How low can the lattice energy of rigid-ion GdVO₄ be, over all crystal structures?

Ions are modelled as classical hard spheres with central point charges: Gd³⁺ of radius 1 Å, V⁵⁺ of radius 0.45 Å and O²⁻ of radius 1.4 Å. Two ions that don't overlap have the energy Z_i Z_j/r, with r in Å, so the unit is e²/(4πε₀ Å), about 14.4 eV. The radii only define a model, which needn't reproduce a real compound. Bound E₀, the infimum of the Ewald energy per formula unit over all periodic arrangements with the composition GdVO₄, at any density and with any cell.

Bounds are rounded outwards (lower ones down, upper ones up). Gaps come from the printed bounds.

Onsager spreads each charge over its ion's surface. By Newton's theorem no pair energy changes, and the total with the self-energies Z²/(2R) is a nonnegative field energy. So E₀ ≥ −(9/1 + 25/0.45 + 16/1.4)/2 ≈ −(9 + 55.5556 + 11.4286)/2 ≥ −38.0. Shells of like sign may overlap, since that only lowers their repulsion. So the cations' shells can grow by δ if the anions' shrink by δ. The best δ solves 9/(1 + δ)² + 25/(0.45 + δ)² = 16/(1.4 − δ)², and δ = 0.61 gives E₀ ≥ −(9/1.61 + 25/1.06 + 16/0.79)/2 ≈ −(5.5901 + 23.5849 + 20.2532)/2 ≥ −24.72.

The contact distances are Gd–Gd 2, Gd–V 1.45, Gd–O 2.4, V–V 0.9, V–O 1.85, O–O 2.8, and the radius ratios are 0.71 and 0.32. Each structure type (or its antitype) below has its free parameters tuned within a range and is shrunk until ions touch. Only the nearest shells are listed.
type | O around Gd | O around V | touching, to 0.5% | volume (Å³) | E, at most
zircon (c/a = 0.9) | 4 at 2.41, 4 at 2.58 | 4 at 1.85, 4 at 3.74 | V–O, O–O | 95.7 | −18.44
TlAlF₄ (c/a = 1.71) | 8 at 3.13, 8 at 3.92 | 6 at 1.98, 16 at 4.43 | O–O | 106 | −17.88
The first is I4₁/amd (origin choice 1) with a = 7.529 and c/a = 0.897, Gd at (0, 0, 0), V at (0, 0, 1/2), O at (0, 0.186, 0.321).
The zircon type lies 6.28 above the better smearing bound. No shells overlap in it, so all of that is field energy.

More generally, replace each pair energy by a smooth h_ij(r) that is no larger beyond contact. If the matrix of Fourier transforms ĥ_ij(k) is positive semidefinite, the sum of h over all pairs and self-pairs is a sum of squares over k, so E₀ ≥ −[h_GdGd(0) + h_VV(0) + 4h_OO(0)]/2. A semidefinite program takes h_ij as a Gaussian-smoothed pair energy plus a polynomial in r² times a Gaussian, and interval arithmetic verifies it. Its dual is the relaxed optimum, a set of neighbour shells (uncertified, and counted only above 0.02 neighbours) that no crystal need have. Gaps are relative to the best lattice energy found.
method | O touching Gd | O touching V | h_GdGd(0), h_VV(0), h_OO(0) | lower bound | gap | seconds (per Gaussian width)
ionic radii | – | – | 9.000, 55.556, 2.857 | −38.0 | 106% | –
shifted radii | – | – | 5.590, 23.585, 5.063 | −24.72 | 34% | –
degree 3 | 3.19 | 8.34 | 4.395, 16.679, 5.220 | −20.98 | 14% | 1.4
degree 7 | 3.92 | 7.31 | 4.437, 16.891, 4.889 | −20.45 | 11% | 2.5
degree 15 | 4.04 | 7.2 | 4.426, 16.870, 4.876 | −20.40 | 11% | 3.8
degree 23 | 4.04 | 7.19 | 4.426, 16.871, 4.875 | −20.40 | 11% | 6.0
So −20.40 ≤ E₀ ≤ −18.44.

nearest shells | relaxed optimum | zircon type
Gd around Gd | 4.66 at 4.42, 1.48 at 5.34 | 4 at 4.13, 12 at 6.30–6.31
V around Gd | 3.28 at 3.89, 4.15 at 6.05 | 2 at 3.38, 4 at 4.13
O around Gd | 4.04 at 2.40, 10.6 at 4.26 | 4 at 2.41, 4 at 2.58
V around V | 8.97 at 3.36, 3.76 at 4.10 | 4 at 4.13, 12 at 6.30–6.31
O around V | 7.19 at 1.85, 25.5 at 3.70 | 4 at 1.85, 4 at 3.74
O around O | 12.4 at 2.80, 11.9 at 4.25 | 2 at 2.80–2.82, 2 at 3.13
Without the hard cores between like charges, the bound falls to −22.15, and the optimum has O–O pairs at 2.10.